Classical spins with Dzyaloshinskii–Moriya and single-ion terms on the bcc lattice, with J₁, D₁, J₃ and A

The infinite bcc lattice consists of the integer points (x, y, z) with all three coordinates even or all odd, with metric R² = x² + y² + z². Each site has a classical unit vector S in three dimensions, and each pair of class 1 has the energy J₁ S·S′ + D₁ n·(S×S′) and each pair of class 3 has the energy J₃ S·S′. For the separation (x, y, z) from S to S′, n is the shortest integer vector along it. Each site adds A S_z².

class | R² | example | pairs per site
1 | 3 | (0,0,0) to (1,1,1) | 4
3 | 8 | (0,0,0) to (2,2,0) | 6

Bound the ground-state energy per site, E₀, for (J₁, D₁, J₃, A) = (6, −6, −1, 2), (−4, 3, 1, −2), (2, 3, 1, −1) and (−6, −5, 1, 2).

Decimal bounds are rounded outwards (lower ones down, upper ones up). Gaps come from the printed bounds.

The Luttinger–Tisza method relaxes |S| = 1 on every site to ⟨|S|²⟩ = 1 on average. The energy is then a quadratic form in Fourier modes, so E₀ ≥ min λ(k), where λ is the lowest eigenvalue of Λ = ½ Σ M e^(ik·r), summed over the separations r, with M the matrix of a bond S·MS′ (and twice the single-ion matrix at r = 0). Here k·r = ux + vy + wz. The nonzero upper entries are
Λ(x,x) = Λ(y,y) = 4J₁ cos u cos v cos w + 2J₃(cos 2u cos 2v + cos 2u cos 2w + cos 2v cos 2w)
Λ(x,y) = 4D₁ i cos u cos v sin w
Λ(x,z) = −4D₁ i cos u sin v cos w
Λ(y,z) = 4D₁ i sin u cos v cos w
Λ(z,z) = 4J₁ cos u cos v cos w + 2J₃(cos 2u cos 2v + cos 2u cos 2w + cos 2v cos 2w) + A

Symmetric points of the zone, with some exact eigenvalues, are:
k₁ = (0°, 0°, 0°): 4J₁ + 6J₃ (×2), 4J₁ + 6J₃ + A
k₂ = (180°, 0°, 0°): 6J₃ − 4J₁ (×2), 6J₃ + A − 4J₁
k₃ = (90°, 90°, 0°): −2J₃ (×2), A − 2J₃
k₄ = (90°, 0°, 90°): −2J₃ (×2), A − 2J₃
k₅ = (90°, 90°, 90°): 6J₃ (×2), 6J₃ + A

For (6, −6, −1, 2), the largest singular value of M is 12 in class 1 and 1 in class 3, and the single-ion term is at least 0, so term by term E₀ ≥ −4·12 − 6·1 = −54.
In floating point, λ = 18, −30, 2, 2, −6 at the symmetric points. The least found is −36.8272, at k = (0°, 0°, 147.4°). A grid of N steps along each reciprocal period misses at most B(2π/N)²/8, where B sums bounds on Λ's second derivatives in those phases. With B = 132, the grids N = 8, 64, 8192 (refined only where needed, in interval arithmetic) have the least λ = −35.9411, −36.8197, −36.82717, and so prove E₀ ≥ −46.2, −36.98, −36.8272, in 0.4 s.
Coplanar spins, optimized in the 5-site cell with periods (2,0,0), (0,2,0), (1,1,5) (directions not listed), have energies per site, coupling by coupling, of (−19.4164, −14.1068, −3.2361, 0) and E ≤ −36.7593. Coplanar spins at azimuth k·r on the site at r, with k = (0°, 0°, 147.4°), all at polar angle 90° (as whenever none is given), turning right-handedly about (0,0,1) and averaged over a common phase, have energies (−20.21886, −12.93050, −3.67781, 0) and E ≤ −36.8271. So −36.8272 ≤ E₀ ≤ −36.8271. Relative to the size of the upper bound, the gaps were 47% (terms) and 0.00027% (Luttinger–Tisza, all from the grid and rounding).

For (−4, 3, 1, −2), the largest singular value of M is √43 in class 1 and 1 in class 3, and the single-ion term is at least −2, so term by term E₀ ≥ −4·√43 − 6·1 − 2 ≥ −34.23.
Here λ = −12, 20, −4, −4, 4 at the symmetric points. The least found is −19.4578, at k = (57.9°, 0°, 0°). With B = 84, the grids N = 8, 64, 8192 have the least λ = −18.8577, −19.4475, −19.4578, and so prove E₀ ≥ −25.4, −19.549, −19.4579, in 0.8 s. The eigenvector there is elliptical, with axis ratio 0.91.
Coplanar spins, optimized in the 6-site cell with periods (2,0,0), (0,2,0), (0,0,6) (directions not listed), have energies (−8.000000, −10.392304, 0.00000008, 0) and E ≤ −18.3923. Coplanar spins with k = (0°, −58°, 0°), turning right-handedly about (0,1,0) and averaged over a common phase, have energies (−8.47871, −10.17658, 0.24652, −1) and E ≤ −19.4087. So −19.4579 ≤ E₀ ≤ −19.4087. The gaps were 76% (terms) and 0.25% (Luttinger–Tisza).

For (2, 3, 1, −1), the largest singular value of M is √31 in class 1 and 1 in class 3, and the single-ion term is at least −1, so term by term E₀ ≥ −4·√31 − 6·1 − 1 ≥ −29.28.
Here λ = 13, −3, −3, −3, 5 at the symmetric points. The least found is −15.6437, at k = (106.3°, 0°, 0°). With B = 72, the grids N = 8, 64, 8192 have the least λ = −14.7328, −15.6423, −15.64365, and so prove E₀ ≥ −20.3, −15.730, −15.6437, in 0.6 s.
Coplanar spins, optimized in the 7-site cell with periods (2,0,0), (0,2,0), (1,1,7) (directions not listed), have energies (−1.78017, −11.69913, −1.60388, 0) and E ≤ −15.0831. Coplanar spins with k = (180°, 73.7°, 0°), turning right-handedly about (0,1,0) and averaged over a common phase, have energies (−2.2453, −11.5177, −1.3698, −1/2) and E ≤ −15.6328. So −15.6437 ≤ E₀ ≤ −15.6328. The gaps were 87% (terms) and 0.070% (Luttinger–Tisza).

For (−6, −5, 1, 2), the largest singular value of M is √111 in class 1 and 1 in class 3, and the single-ion term is at least 0, so term by term E₀ ≥ −4·√111 − 6·1 ≥ −48.15.
Here λ = −18, 30, −2, −2, 6 at the symmetric points. The least found is −29.5233, at k = (0°, 0°, 53.9°). With B = 120, the grids N = 8, 64, 8192 have the least λ = −29.1127, −29.5018, −29.5233, and so prove E₀ ≥ −38.4, −29.65, −29.5234, in 0.4 s.
Coplanar spins, optimized in the 7-site cell with periods (2,0,0), (0,2,0), (1,1,7) (directions not listed), have energies (−14.96375, −15.63663, 1.10992, 0) and E ≤ −29.4904. Coplanar spins with k = (0°, 0°, 53.9°), turning right-handedly about (0,0,1) and averaged over a common phase, have energies (−14.14071, −16.15980, 0.77722, 0) and E ≤ −29.5232. So −29.5234 ≤ E₀ ≤ −29.5232. The gaps were 63% (terms) and 0.00068% (Luttinger–Tisza, all from the grid and rounding).